Bound states of a tree with three attractive vertices and four leads

The wires are AB, AD, FI, JK of length 1; BC, BE, DG, EF, GH, GJ of length 2. Half-infinite leads start at D, F, G and H. A continuous ψ has the energy ∫ψ′² + Σαψ(vertex)², with α = −2 at I; α = −1 at A and J; α = 0 at B, C, D, F, G and K; α = 1 at E and H. Count the levels λ = −κ² below the continuum, and bound them.

Bounds on λ and κ are rounded outwards (lower ones down, upper ones up), and for the supersolution κ coth κℓ is rounded down and κ/sinh κℓ up. Percentages and factors come from the printed bounds, and are rounded up.

For given vertex values, named after the vertices, the least energy is approached with ψ linear on the wires and nearly constant on the leads:

A² + 2B² + C²/2 + 3D²/2 + 2E² + 3F²/2 + 3G²/2 + 3H²/2 − I² + J²/2 + K² − 2AB − 2AD − BC − BE − DG − EF − 2FI − GH − GJ − 2JK
= (1/2)(C − B)² + (3/2)(H − G/3)² − (I + F)² + (5/2)(F − E/5)² + (19/10)(E − 5B/19)² + (26/19)(B − 19A/26)² + (7/26)(A − 26D/7)² − (31/14)(D + 7G/31)² + (269/186)(G − 93J/269)² + (88/269)(J − 269K/88)² − (181/88)K².

With three negative squares, there are exactly three negative levels.

Cutting every wire at its midpoint lowers all levels, and forcing ψ = 0 at a vertex's neighbours raises the lowest. Either way, each attractive vertex is left at the centre of a star, whose κ solves one equation.

vertex | cut star | pinned star
A | κ[2 tanh(κ/2)] = 1, κ ≤ 1.044 | unbound: Σ1/ℓ = 2 ≥ 1
I | κ[tanh(κ/2)] = 2, κ ≤ 2.4 | κ[coth(κ)] = 2, κ ≥ 1.91
J | κ[tanh(κ/2) + tanh(κ)] = 1, κ ≤ 0.888 | unbound: Σ1/ℓ = 3/2 ≥ 1

So −5.76 ≤ λ₁ ≤ −3.64.

For given vertex values, the least energy plus κ²∫ψ² is a quadratic form. Its matrix Q has the diagonal α + κ×(leads) + Σκ coth κℓ and the off-diagonals −κ/sinh κℓ. At κ = 1.98, (κ coth κℓ, κ/sinh κℓ) is (2.056, 0.558) for ℓ = 1; (1.981, 0.076) for ℓ = 2. Rounded down and applied to (1, 1, 1, 1, 1, 2, 1, 1, 20, 1, 1), Q gives

A: 3.112×1 − 0.558×(1 + 1) = 1.996
B: 6.018×1 − 0.558×1 − 0.076×(1 + 1) = 5.308
C: 1.981×1 − 0.076×1 = 1.905
D: 6.017×1 − 0.558×1 − 0.076×1 = 5.383
E: 4.962×1 − 0.076×(1 + 2) = 4.734
F: 6.017×2 − 0.076×1 − 0.558×20 = 0.798
G: 7.923×1 − 0.076×(1 + 1 + 1) = 7.695
H: 4.961×1 − 0.076×1 = 4.885
I: 0.056×20 − 0.558×2 = 0.004
J: 3.037×1 − 0.076×1 − 0.558×1 = 2.403
K: 2.056×1 − 0.558×1 = 1.498

Such a positive vector with no negative row (a supersolution) makes Q positive semidefinite, so λ₁ ≥ −3.9204. In general Q has one negative pivot for each level below −κ². Take the pivots from A to K.

At κ = 1.975 they are 3.11, 5.90, 1.98, 5.90, 4.95, 6.00, 7.90, 4.95, 0.00052, 3.03, 1.95, and at 1.974 the negative one is I's −0.00044, so −3.9007 ≤ λ₁ ≤ −3.8966.
At κ = 0.611 they are 1.24, 1.86, 0.644, 1.44, 2.34, 2.39, 2.68, 2.28, −1.25, 0.789, 0.00094, and at 0.61 the negative ones are I's −1.2 and K's −0.0017, so −0.3734 ≤ λ₂ ≤ −0.3721.
At κ = 0.341 they are 1.08, 1.30, 0.410, 0.196, 0.891, 1.71, −0.468, 2.37, −1.35, 1.03, 0.105, and at 0.34 the negative ones are G's −0.68, I's −1.4 and K's −0.015, so −0.11629 ≤ λ₃ ≤ −0.11560.

Against those upper bounds, κ² of the deepest cut stars overstates the binding energies by at most 48%, a factor of 3.0 and a factor of 6.9, and the supersolution, with κ set just above the numerical ground state's, overstates the first by at most 0.62%.